The one-dimensional exponential model of H₅³⁺

Two electrons on a continuous line repel by w(r) = exp(−r/3), in atomic units. Fixed nuclei of charges 1, 1, 1, 1 and 1 at x = −4.25, −1.75, 0.25, 2.25 and 4.25 attract each with v(x) = −exp(−|x + 4.25|/3) − exp(−|x + 1.75|/3) − exp(−|x − 0.25|/3) − exp(−|x − 2.25|/3) − exp(−|x − 4.25|/3). E is the lowest singlet. Nuclear repulsion is not included.

Bounds, including those on v and orbital energies, are rounded outwards (lower ones down, upper ones up). Gaps come from the printed numbers.

Cutting the line at ±9 with Neumann conditions can only lower E, and v ≥ −0.405 outside. With one or two electrons out there, their repulsion dropped and the rest bounded as below, the energy is at least −2.274 − 0.405 = −2.679 or −2 × 0.405 = −0.810. So a lower bound for |x| < 9 holds on the whole line, up to −2.679.

At the nuclei, v(−4.25) = −1 − exp(−5/6) − exp(−1.5) − exp(−13/6) − exp(−17/6) = −1.831, v(−1.75) = −exp(−5/6) − 1 − exp(−2/3) − exp(−4/3) − exp(−2) = −2.347, v(0.25) = −exp(−1.5) − exp(−2/3) − 1 − exp(−2/3) − exp(−4/3) = −2.514, v(2.25) = −exp(−13/6) − exp(−4/3) − exp(−2/3) − 1 − exp(−2/3) = −2.405 and v(4.25) = −exp(−17/6) − exp(−2) − exp(−4/3) − exp(−2/3) − 1 = −1.971. Inside the cuts, orbitals 1 to 3 have energies of at least −2.274, −2.006, −1.736. Dropping w gives E ≥ −2 × 2.274 = −4.548.

A preliminary trial state gives E ≤ −3.99. Bazley's inequality w ≥ P[P(w + c)⁻¹P]⁻¹P − c holds for any projection P and shift c > 0. If P keeps the orbital products with energy under the cutoff −3.99 + c, all others stay at or above −3.99, and a finite matrix gives the bound. For the orbitals (1,1) alone, ⟨w⟩ ≈ 0.639 would become 1/0.7668 − 0.7 ≈ 0.604 at c = 0.7. The cutoff −3.29 keeps nine singlets and gives −4.000. The best trial state's main configurations in the first eight orbitals have these uncertified weights.
orbitals | energy | in that matrix's lowest state | in the best trial state
(1,1) | −2 × 2.274 = −4.548 | 0.7910 | 0.7894
(2,2) | −2 × 2.006 = −4.012 | 0.1049 | 0.1057
(1,3) | −2.274 − 1.736 = −4.010 | 0.1037 | 0.1044
(1,2) | −2.274 − 2.006 = −4.280 | 0.0003 | 0.0003
all others | – | 0.0001 | 0.0002

Rayleigh–Ritz with walls at ±9 gives upper bounds, and gaps are relative to w's effect, 0.549.
c | cutoff | Neumann states | lower | upper | gap | time
0.7 | −3.29 | 9 | −3.99931 | −3.99887 | 0.080% | 20 ms
1.5 | −2.49 | 22 | −3.99917 | −3.99893 | 0.044% | 20 ms
3 | −0.99 | 62 | −3.999091 | −3.999010 | 0.015% | 30 ms
10 | 6.01 | 255 | −3.9990595 | −3.9990517 | 0.0014% | 80 ms
So −3.9990595 ≤ E ≤ −3.9990517. Removing one electron leaves H₅⁴⁺ in [−2.27335, −2.27334], costing 1.7257017 to 1.7257195.

Moving the five nuclei gives:
spacings | nuclear repulsion | that plus E
1.5, 1, 1, 1 | 5.1200 | [−0.29783, −0.29782]
2, 1.5, 1.5, 1.5 | 3.9067 | [−0.72207, −0.72206]
2.5, 2, 2, 2 | 3.033884601 | [−0.9651749, −0.9651670]
3, 2.5, 2.5, 2.5 | 2.3911 | [−1.11665, −1.11663]
4, 3.5, 3.5, 3.5 | 1.5376 | [−1.27653, −1.27652]
The total falls at each step outwards.